Completing the square for a three-term power-law potential in three dimensions

(a) A particle in three dimensions has H = −∇² + V with V = r⁴/2 + 9r + 2/r² (ħ²/2m = 1). E₀ is its lowest energy. Bound E₀ from below by factorizing H, and from above by a trial state.
(b) As in (a), with V = r⁴ + 9r + 2/r².
(c) As in (a), with V = 2r⁴ + 9r + 2/r².

Bounds are rounded outwards (lower ones down, upper ones up). Gaps, and the percentages by which bounds miss, come from the rounded numbers as printed.

(a) The ground state has no node, so work among radial states. Here ∇²ψ = ψ″ + 2ψ′/r, with weight r².

For real W(r), integrating ‖ψ′ + Wψ‖² by parts gives H = A†A + U, with A = d/dr + W and U = V + div W − W², where div W = W′ + 2W/r (it is enough to treat ψ that vanish near r = 0). As A†A ≥ 0, E₀ ≥ inf U, and a number lies under U if the difference can be written with no negative term.

With W = ar, U = r⁴/2 − a²r² + 9r + 3a + 2/r², and inf U is largest near a = 1.74. For W = 2r,
  div W = 6 and W² = 4r²
  U = r⁴/2 − 4r² + 9r + 6 + 2/r²
  r²(U − 107/8) = r⁶/2 − 4r⁴ + 9r³ − 59r²/8 + 2 = r(r − 1)²[(r − 1)²(r/2 + 2) + r + 1] + (9/8)(r − 4/3)² ≥ 0
so E₀ ≥ 107/8 = 13.375.

Upper bound. The mean energy of any trial state is at least E₀. The state ψ = r e^(−a²r²/2) has ⟨rⁿ⁺²⟩/⟨rⁿ⟩ = (n + 5)/(2a²) and ⟨r⟩ = 8/(3√π·a), and kinetic energy 7a²/6. So ⟨H⟩ = 7a²/6 + 35/(8a⁴) + 24/(√π·a) + 4a²/3, which has a minimum near a = 1.54, and a = 3/2 gives E₀ ≤ 21/8 + 70/81 + 16/√π + 3 = 4205/648 + 16/√π < 15.517.

So 13.375 ≤ E₀ ≤ 15.517, a gap of 43% of the zero-point energy (5.03). Numerically (uncertified) E₀ ≈ 15.4959. On the same scale the lower bound misses it by 42%, and the upper by 0.42%. In the numerical state, ⟨A†A⟩ makes up 44% of E₀ − 107/8 and ⟨U − 107/8⟩ the other 56%.

(b) With W = ar, U = r⁴ − a²r² + 9r + 3a + 2/r², and inf U is largest near a = 1.87. For W = 2r,
  div W = 6 and W² = 4r²
  U = r⁴ − 4r² + 9r + 6 + 2/r²
  r²(U − 111/8) = r⁶ − 4r⁴ + 9r³ − 63r²/8 + 2 = r(r − 1)²[(r − 1)²(r + 4) + 6r + 1] + (25/8)(r − 4/5)² ≥ 0
so E₀ ≥ 111/8 = 13.875.

With W = br + a/r, U = r⁴ − b²r² + 9r + 3b − 2ab + (−a² + a + 2)/r², and inf U is largest near a = −0.932 and b = 2.54. For W = 38r/15 − 14/(15r),
  div W = 38/5 − 14/(15r²) and W² = 1444r²/225 − 1064/225 + 196/(225r²)
  U = r⁴ − 1444r²/225 + 9r + 2774/225 + 44/(225r²)
  r²(U − 257/16) = r⁶ − 1444r⁴/225 + 9r³ − 13441r²/3600 + 44/225 = (r − 1/2)²[r(r − 7/6)²(r + 10/3) + (337/450)(r − 1)² + 29r/675 + 31/2400] + (3/800)(r − 7/6)² ≥ 0
so E₀ ≥ 257/16 = 16.0625.

Upper bound. The state ψ = r e^(−a²r²/2) has ⟨rⁿ⁺²⟩/⟨rⁿ⟩ = (n + 5)/(2a²) and ⟨r⟩ = 8/(3√π·a), and kinetic energy 7a²/6. So ⟨H⟩ = 7a²/6 + 35/(4a⁴) + 24/(√π·a) + 4a²/3, which has a minimum near a = 1.63, and a = 13/8 gives E₀ ≤ 1183/384 + 35840/28561 + 192/(13√π) + 169/48 < 16.1891.

So 16.0625 ≤ E₀ ≤ 16.1891, a gap of 2.3% of the zero-point energy (5.58). Numerically (uncertified) E₀ ≈ 16.18688. On the same scale the lower bounds 13.8750 and 16.0625 miss it by 41% and 2.2%, and the upper by 0.040%. In the numerical state, and for the last W, ⟨A†A⟩ makes up 5% of E₀ − 257/16 and ⟨U − 257/16⟩ the other 95%.

(c) With W = ar, U = 2r⁴ − a²r² + 9r + 3a + 2/r², and inf U is largest near a = 2.08. For W = 2r,
  div W = 6 and W² = 4r²
  U = 2r⁴ − 4r² + 9r + 6 + 2/r²
  r²(U − 29/2) = 2r⁶ − 4r⁴ + 9r³ − 17r²/2 + 2 = (r − 5/6)²(2r⁴ + 10r³/3 + r²/6 + 864r/125 + 72/25) + 172r³/3375 + 131r²/5400 ≥ 0
so E₀ ≥ 29/2 = 14.5.

With W = br + a/r, U = 2r⁴ − b²r² + 9r + 3b − 2ab + (−a² + a + 2)/r², and inf U is largest near a = −0.977 and b = 2.89. For W = 29r/10 − 39/(40r),
  div W = 87/10 − 39/(40r²) and W² = 841r²/100 − 1131/200 + 1521/(1600r²)
  U = 2r⁴ − 841r²/100 + 9r + 2871/200 + 119/(1600r²)
  r²(U − 17) = 2r⁶ − 841r⁴/100 + 9r³ − 529r²/200 + 119/1600 = (r − 1)²[(r − 1/3)²(2r² + 16r/3 + 1071/1600) + 581r²/2400 + 13r/5400] + 19r⁴/1600 + 3r³/400 ≥ 0
so E₀ ≥ 17.

Upper bound. The state ψ = r e^(−a²r²/2) has ⟨rⁿ⁺²⟩/⟨rⁿ⟩ = (n + 5)/(2a²) and ⟨r⟩ = 8/(3√π·a), and kinetic energy 7a²/6. So ⟨H⟩ = 7a²/6 + 35/(2a⁴) + 24/(√π·a) + 4a²/3, which has a minimum near a = 1.75, and a = 7/4 gives E₀ ≤ 343/96 + 640/343 + 96/(7√π) + 49/12 < 17.260.

So 17.000 ≤ E₀ ≤ 17.260, a gap of 4.1% of the zero-point energy (6.39). Numerically (uncertified) E₀ ≈ 17.2518. On the same scale the lower bounds 14.500 and 17.000 miss it by 43% and 3.9%, and the upper by 0.13%. In the numerical state, and for the last W, ⟨A†A⟩ makes up 7% of E₀ − 17 and ⟨U − 17⟩ the other 93%.